How much frustration a ferromagnet on a six-coordinated hexagonal net survives, J = (−0.25, J₂, −1)

Spins 1/2 sit on an infinite six-coordinated hexagonal net. Its 3D cell has six sites (A1 to A6), and A2(−1,−1,0) is A2 shifted by (−1,−1,0) cells. Each cell's 18 bonds form three symmetry classes:
class 1, J₁ = −0.25: A1–A2, A1–A2(−1,−1,0), A3–A6, A3–A6(1,0,0), A4–A5, A4–A5(0,1,0) (making chains)
class 2, J₂ > 0: A1–A1(1,1,0), A2–A2(1,1,0), A3–A3(1,0,0), A4–A4(0,1,0), A5–A5(0,1,0), A6–A6(1,0,0) (making chains)
class 3, J₃ = −1: A1–A3, A1–A3(0,−1,0), A2–A4, A2–A4(1,0,0), A5–A6(1,0,1), A5–A6(0,−1,1) (making chains)
H = Σ J Sᵢ·Sⱼ counts each bond once, with ħ = 1. Bound J₂*, the largest J₂ at which the fully polarized state is a ground state.

Bounds are rounded outwards (lower ones down, upper ones up). Gaps and percentages come from the printed bounds.

Let p₁, p₂, p₃ average the singlet projector Π = 1/4 − S·S by class. A cell's energy exceeds the polarized state's by 1.5 p₁ − 6J₂p₂ + 6p₃. Three spins obey aΠ₁₂ + bΠ₂₃ ≥ Π₁₃/(1/a + 1/b) for a, b > 0, like conductances in series. The path A1–A2–A1(1,1,0) spans a class-2 bond. Sharing each ferromagnetic coupling among that path's symmetry copies gives 1/8 to each of its two class-1 bonds. So J₂* ≥ 1/(2 × 8) = 1/16.

To test a magnon, tilt the spins by small angles proportional to u = 0, 1, 0, 1, 0, 0 on A1, A2, A3, A4, A5, A6, changing sign with each step along the second axis. A bond's Π is then proportional to (Δu)², and by class Σ(Δu)² is 4 × 1² = 4, 2 × 2² = 8 and 0. So J₂* ≤ (0.25 × 4)/8 = 1/8 = 0.125.

Each of these optimized states lies below the polarized one for J₂ over its entry, by interval arithmetic.
state | J₂* ≤
24 unentangled spins, repeated by (2,0,0) (0,2,0) (0,0,1), with p₂ = 0.50 | 0.126
one 16-site and one 8-site cluster, repeated by (2,0,0) (1,0,−1) (0,2,0), with p₂ = 0.52 | 0.122
one 16-site and one 8-site cluster joined by six 4-site gates, repeated by (2,0,0) (0,2,0) (0,0,1), with p₂ = 0.53 | 0.121
A search for compact bound states of two, three or four magnons found none that beats one magnon.

Spread the coefficients of 1.5 p₁ − 6J₂p₂ + 6p₃ over a cluster to make an operator W, perhaps with added terms whose weights cancel over equivalent places. If W ≥ 0, then summing its symmetry copies shows that no state lies below the polarized one, so J₂* ≥ J₂. Here are six of 50 clusters tried with tuned weights, each the best trade-off of bound and simplicity in its size range, except one, picked as a weaker contrast:
I, a square with two of its 14 neighbours: A1, A3, A3(1,0,0), A1(1,1,0), A2, A6(1,0,0)
II, A1 with its six neighbours and two further sites: A1, A2, A2(−1,−1,0), A1(1,1,0), A1(−1,−1,0), A3, A3(0,−1,0), A3(1,0,0), A3(−1,−1,0)
III, a hexagon with four of its 20 neighbours: A1, A2, A4, A2(−1,0,0), A1(0,1,0), A3, A1(−1,0,0), A2(0,1,0), A1(1,1,0), A2(−1,−1,0)
IV, A1 with its six neighbours and four further sites: A1, A2, A2(−1,−1,0), A1(1,1,0), A1(−1,−1,0), A3, A3(0,−1,0), A3(1,0,0), A3(−1,−1,0), A6, A6(1,−1,0)
V, a class-2 bond with its nine neighbours and two further sites: A1, A1(1,1,0), A2, A2(1,1,0), A2(−1,−1,0), A3, A3(1,0,0), A1(−1,−1,0), A1(2,2,0), A3(0,−1,0), A3(1,1,0), A1(0,−1,0), A1(1,2,0)
VI, a square with ten of its 14 neighbours: A1, A3, A3(1,0,0), A1(1,1,0), A2, A6(1,0,0), A6, A2(1,1,0), A2(−1,−1,0), A6(2,0,0), A3(−1,0,0), A1(−1,−1,0), A3(2,0,0), A1(2,2,0)
The table has the best J₂ at which a search by Newton's method certified each, to 0.001, with the number of free weights in brackets.
cluster | sites | equal weights | tuned weights | added pair terms | added four-site terms | gap relative to 0.121 | seconds
I | 6 | 0.062 | none free | none free | none free | 49% | 0.1
II | 9 | 0.057 | 0.062 (4) | 0.062 (6) | 0.062 (12) | 49% | 2
III | 10 | 0.055 | 0.062 (1) | 0.081 (2) | none free | 33% | 1
IV | 11 | 0.038 | 0.062 (5) | 0.069 (11) | 0.069 (35) | 43% | 12
V | 13 | 0.045 | 0.062 (7) | 0.062 (16) | not run | 49% | 11
VI | 14 | 0.055 | 0.062 (4) | 0.062 (6) | not run | 49% | 14

At J₂ = 0.062, number the sites of I from 1 to 6 and share out these weights evenly:
Π, class 1, total 1.5: 1.5 over 1–5, 2–6, 3–6, 4–5
Π, class 2, total −0.372: −0.372 over 1–4, 2–3
Π, class 3, total 6: 6 over 1–2, 3–4
Interval Cholesky factorization proves W ≥ 0.0014 outside the polarized multiplet, where it vanishes, so J₂* ≥ 0.062.

The best lower bound is the table's entry for III with added pair terms, whose certificate isn't printed. So 0.081 ≤ J₂* ≤ 0.121. Cluster III closes 32% of the distance from 0.0625 to 0.121.